4 to 20 fermions held together by a Gaussian well

N identical fermions move in the three-dimensional continuum at zero total momentum, with H = Σpᵢ²/2m + Σv(rᵢⱼ) over all pairs and v(r) = −4 exp(−r²). Units are ħ = m = 1. All have the same spin. Bound the bottom E of the spectrum for N = 4, 6, 8 and 20.

Bounds are rounded outwards (lower ones down, upper ones up), with each boson energy in the summary rounded up. Gaps come from the printed numbers.

Pairs. At zero total momentum H is the sum over pairs of ap² + v with a = 2/N (Hall–Post), so an even pair is above that operator's lowest even level, and an odd pair above its lowest odd one (0 if there is none). Here every pair is odd.
Stars. H is also half the sum, over each choice of a central particle, of the others moving independently around it in ap² + v with a = 1/(N − 1) (Lévy-Leblond). They must fill its levels by Pauli's rule. Let Fₙ be the sum of the lowest n states; labels such as 1p count the levels within a partial wave. A spin state with n particles then contributes [(N − n)Fₙ + nFₙ₋₁]/2.
Upper bounds come from determinants of oscillator orbitals, the lowest being exp(−r²/2s), filled in the order x, y, z, xx, xy, xz, yy, …. With Q quanta, their internal kinetic energy is (Q + (3/2)(N − 1))/2s, and their potential energy is a sum of Talmi integrals Iₖ, the means of v in the densities r²ᵏ exp(−r²/2s).

N = 4. At a = 0.5 no odd level is bound, so E = 0 and nothing binds.

N = 6. At a ≈ 0.3333 no odd level is bound, so E = 0 and nothing binds.

N = 8. At a = 1/4 the even and odd levels are at least −1.498 and −0.262. So E ≥ 28 × (−0.262) ≥ −7.34. At a = 1/7 the lowest states are at or above −2.013 (1s), −0.907 (1p ×3), −0.260 (2s) and −0.042 (1d ×5), so E ≥ 4 F₇ = 4 × (−5.078) ≥ −20.32. The determinant has Q = 11 and ⟨H⟩ = 10.75/s + (105/4)I₁ − (25/2)I₂ + (57/4)I₃. No s was found that makes this negative.

N = 20. At a = 1/10 the even and odd levels are at least −2.298 and −1.309. So E ≥ 190 × (−1.309) ≥ −248.8. At a = 1/19 the lowest states are at or above −2.725 (1s), −1.948 (1p ×3), −1.320 (2s), −1.237 (1d ×5), −0.740 (2p ×3) and −0.600 (1f ×7), so E ≥ 10 F₁₉ = 10 × (−21.894) ≥ −219.0. The determinant has Q = 45 and ⟨H⟩ = 36.75/s + (5145/32)I₁ − (1455/8)I₂ + (4795/16)I₃ − (1575/8)I₄ + (3465/32)I₅. At s = 0.168, I₀, I₁, … ≈ −2.590, −1.939, −1.451, −1.086, −0.8131, −0.6086, so ⟨H⟩ ≈ 218.8 − 279.1 and E ≤ −60.3.

Summary, without the cases in which nothing binds. The first bound puts every pair in the even level. The gap is between the best lower bound and the upper one, relative to the size of the lower bound.
N | no Pauli rule | parity | stars | upper bound | gap
8 | −41.95 | −7.34 | −20.32 | 0 | –
20 | −436.7 | −248.8 | −219.0 | −60.3 | 72% (stars)
Subtracting the energy of a Gaussian state of as many bosons proves that antisymmetry costs at least −7.34 + 41.46 = 34.12 for N = 8 and −219.0 + 435.6 = 216.6 for N = 20.